Blume–Emery–Griffiths model on the Lieb lattice, with J₁, K₁, h and D

The infinite Lieb lattice consists of the integer points (x, y) with no odd coordinate (type A) or one (type B), with metric R² = x² + y². Each site has a spin S = 0 or ±1, and H = Σ J SᵢSⱼ + Σ K Sᵢ²Sⱼ² + Σ D Sᵢ² − Σ h Sᵢ, counting each pair once, with couplings labelled by symmetry class.

class | R² | example | pairs per site
1 | 1 | (0,0) to (1,0), A–B | 4/3

Bound the ground-state energy per site, E₀, for (J₁, K₁, h, D) = (3, 3, 2, 2), (3, 3, 4, 3) and (−4, 2, 3, 1).

With spatial averages M = ⟨S⟩, Q = ⟨S²⟩, C = ⟨SᵢSⱼ⟩ and X = ⟨Sᵢ²Sⱼ²⟩, the energy per site is E = (4/3)J₁C₁ + (4/3)K₁X₁ − (1/3)hM_A − (2/3)hM_B + (1/3)DQ_A + (2/3)DQ_B. An inequality that holds in every state of a small cluster can be averaged over all the cluster's symmetry images. That makes it a linear constraint on these moments in any configuration, periodic or not. Below, a, b, c, … are the values on a cluster's sites, in order, and brackets give the classes of their pairs. Each step adds a constraint that the last optimum violates, and minimizes E again. The steps were picked from a wider search, with the final certificate known.

For (3, 3, 2, 2), E = −(2/3)M_A − (4/3)M_B + (2/3)Q_A + (4/3)Q_B + 4C₁ + 4X₁. Term by term, E ≥ −6 at the moments (M_A, M_B, Q_A, Q_B, C₁, X₁) = (1, 1, 0, 0, −1, 0).
On the site a (1,0) [type B], the integer N = a has ⟨N⟩ = M_B and ⟨N²⟩ = Q_B, so N(N−1) ≥ 0 gives L₁ = −M_B + Q_B ≥ 0. It was −1 at the last optimum; now linear programming gives E ≥ −14/3 at (1, 1, 0, 1, −1, 0).
On (0,0) [type A], (a)(a−1) ≥ 0 gives L₂ = −M_A + Q_A ≥ 0. It was −1; now E ≥ −4 at (1, 1, 1, 1, −1, 0).
On (0,0), (1,0) [types AB; in class 1], (a+b)(a+b−1) ≥ 0 gives L₃ = −M_A − M_B + Q_A + Q_B + 2C₁ ≥ 0. It was −2; now E ≥ −8/3 at (−1, 1, 1, 1, −1, 0).
On the sites of L₃, ab + a²b² ≥ 0 in all 3² states, so L₄ = C₁ + X₁ ≥ 0. It was −1; now E ≥ 0 at (1, 1, 1, 1, 0, 0).
The certificate is E = (2/3)L₁ + (2/3)L₃ + (8/3)L₄ + (4/3)X₁, in which no term is negative. From above, a search of periodic cells suggests S = 0 on type A and S = +1 on type B. Per cell SᵢSⱼ sums to 0 over 4 pairs, and the moments are (0, 1, 0, 1, 0, 0), so E₀ = 0.
Relative to the ordering energy (a uniformly random configuration’s energy minus this one’s), 28/9, the gap went 193%, 150%, 129%, 86%, 0, and dropping one constraint reopens it to 21% (L₁) or 86% (L₄). Dropping just L₃ costs nothing. In this structure (0,1) and (1,0) and their periodic copies can each change at no cost, and no two share a term, so the residual entropy is at least (2/3) ln 2 per site.

For (3, 3, 4, 3), E = −(4/3)M_A − (8/3)M_B + Q_A + 2Q_B + 4C₁ + 4X₁. With L₁ to L₄, E ≥ −1 at (1, 1, 1, 1, 0, 0).
On the sites of L₃, (a+b−1)(a+b−2) ≥ 0 gives L₅ = 2 − 3M_A − 3M_B + Q_A + Q_B + 2C₁ ≥ 0. It was −2; now E ≥ −2/3 at (0, 1, 0, 1, 0, 0).
The certificate is E + 2/3 = L₁ + (5/6)L₃ + 2L₄ + (1/6)L₅ + (1/3)(1 − M_B) + 2X₁. Take S = 0 on type A and S = +1 on type B. Per cell SᵢSⱼ sums to 0 over 4 pairs, which matches the optimum, so E₀ = −2/3.
Relative to the ordering energy, 34/9 + 2/3 = 40/9, the gap went 7.5%, 0, and dropping one constraint reopens it to 23% (L₁), 38% (L₄) or 7.5% (L₅). Dropping just L₃ costs nothing. For general couplings the multipliers are D/3 on L₁, (3D − h)/6 on L₃, (4J₁ − 2D)/3 on L₄, (h − D)/6 on L₅, (h − D)/3 on (1 − M_B) and (4K₁ + 2D − 4J₁)/3 on X₁. Varying D alone, the proof holds for 4/3 ≤ D ≤ 4. Above 4 the structure is beaten by S = 0 everywhere, with moments (0, 0, 0, 0, 0, 0).

For (−4, 2, 3, 1), E = −M_A − 2M_B + (1/3)Q_A + (2/3)Q_B − (16/3)C₁ + (8/3)X₁. With L₁ to L₅, E ≥ −22/3 at (1, 1, 1, 1, 1, 0).
On the sites of L₃, −ab + a²b² ≥ 0 in all 3² states, so L₆ = −C₁ + X₁ ≥ 0. It was −1; now E ≥ −14/3 at (1, 1, 1, 1, 1, 1).
The certificate is E + 14/3 = (2/3)L₁ + (1/3)L₂ + (8/3)L₆ + (2/3)(1 − M_A) + (4/3)(1 − M_B) + (8/3)(1 − C₁). Take S = +1 everywhere. Per cell SᵢSⱼ sums to 4 over 4 pairs, which matches the optimum, so E₀ = −14/3.
Relative to the ordering energy, 50/27 + 14/3 = 176/27, the gap went 41%, 0, and dropping one constraint reopens it to 5.1% (L₁) or 41% (L₆). Dropping just L₂ costs nothing. As Q_B = 1 + L₁ − (1 − M_B), and Q_B ≤ 1 always, any configuration within ε of E₀ has 1 − (3/4)ε ≤ Q_B ≤ 1.

The searches whose results were kept took 0.2 s.